Quantum Max Cut on an open chain of 10, with weights

On 10 qubits, hᵢⱼ = (1 − SWAPᵢⱼ)/2 projects on a singlet. Bound the top eigenvalue λ of Σ w hᵢⱼ over the 9 edges:
w = 3 on 4–5, 6–7
w = 2 on 2–3, 5–6, 8–9
w = 1 on 1–2, 3–4, 7–8, 9–10

Bounds are rounded outwards (lower ones down, upper ones up). Percentages come from the printed bounds, and the share of λ that the matching achieves is rounded down.

Any state's score bounds λ from below. A maximum cut, {1,3,5,7,9} | {2,4,6,8,10}, takes every edge, and scores 16/2 as a product state. Singlets on the matching 2–3, 4–5, 6–7, 8–9 leave 1/4 on the other edges, and score 10 + 6/4 = 11.5.

From above, a star of d edges has Σh ≤ (d+1)/2, so the positive parts of 2⟨h⟩ − 1 form a fractional matching. Its dual, yᵢ + yⱼ ≥ w with y = 3 on {4,6}, 2 on {2} and 1 on {8,9} (0 elsewhere), gives λ ≤ (16 + 10)/2 = 13.

Squares of Hermitian operators are nonnegative, and expand by h² = h and {hᵢⱼ, hᵢₖ} = (hᵢⱼ + hᵢₖ − hⱼₖ)/2. Images are under (1 10)(2 9)(3 8)(4 7)(5 6).
  (5 − 2h₁,₂ − 4h₂,₃)² = 25 − 12h₁,₂ − 20h₂,₃ − 4h₁,₃, weight 5, 2 images
  (5 − 4h₂,₃ − 2h₃,₄)² = 25 − 20h₂,₃ − 12h₃,₄ − 4h₂,₄, weight 1, 2 images
  (5 − 2h₃,₄ − 4h₄,₅)² = 25 − 12h₃,₄ − 20h₄,₅ − 4h₃,₅, weight 4, 2 images
  (5 − 4h₄,₅ − 2h₅,₆)² = 25 − 20h₄,₅ − 12h₅,₆ − 4h₄,₆, weight 5, 2 images
The weighted sum is ≥ 0, with constant 2×5×25 + 2×25 + 2×4×25 + 2×5×25 = 750. Dropping non-edges, each coefficient of −h should reach 60w:
  1–2, 9–10: 5×12 = 60
  2–3, 8–9: 5×20 + 20 = 120
  3–4, 7–8: 12 + 4×12 = 60
  4–5, 6–7: 4×20 + 5×20 = 180
  5–6: 2×5×12 = 120
So λ ≤ 750/60 = 12.5.

Diagonalization certifies 11.98227 ≤ λ ≤ 11.98228. Measured from the lower end, the stars are 8.5% off and these squares 4.3%. At level k of a hierarchy, a semidefinite program finds the best sum of squares of degree-k polynomials in Paulis or swaps:
  Pauli level 1 (25 moments): λ ≤ 16.0001, 34% off
  swap level 1 (355 moments): λ ≤ 12.0185, 0.30% off
  Pauli level 2 (355 moments, 0.2 s): λ ≤ 11.9839, 0.014% off
  swap level 1 plus products of two edges (611 moments, 0.2 s): λ ≤ 11.98229, <0.001% off

Uncertified ⟨h⟩ at swap level 1 (in brackets, the top eigenstate), for one edge of each symmetry class: 0.53 (0.52) on 1–2, 0.91 (0.91) on 2–3, 0.40 (0.36) on 3–4, 0.94 (0.95) on 4–5, 0.44 (0.42) on 5–6.

Total spin 5 scores 0. For each lower total spin S, the top eigenvalue, and its bound from swap level 1 with ⟨hS²⟩ = S(S+1)⟨h⟩ imposed:
  S = 4, irrep [9,1], dimension 10 − 1 = 9: 4.454; bound 4.455
  S = 3, irrep [8,2], dimension 45 − 10 = 35: 7.436; bound 7.652
  S = 2, irrep [7,3], dimension 120 − 45 = 75: 9.835; bound 10.365
  S = 1, irrep [6,4], dimension 210 − 120 = 90: 11.969; bound 12.007
  S = 0, irrep [5,5], dimension 252 − 210 = 42: 11.982; bound 12.018
Only S = 0 and 1 have bounds reaching λ.

By the printed squares alone, the matching achieves 11.5/12.5 ≥ 92.0% of λ.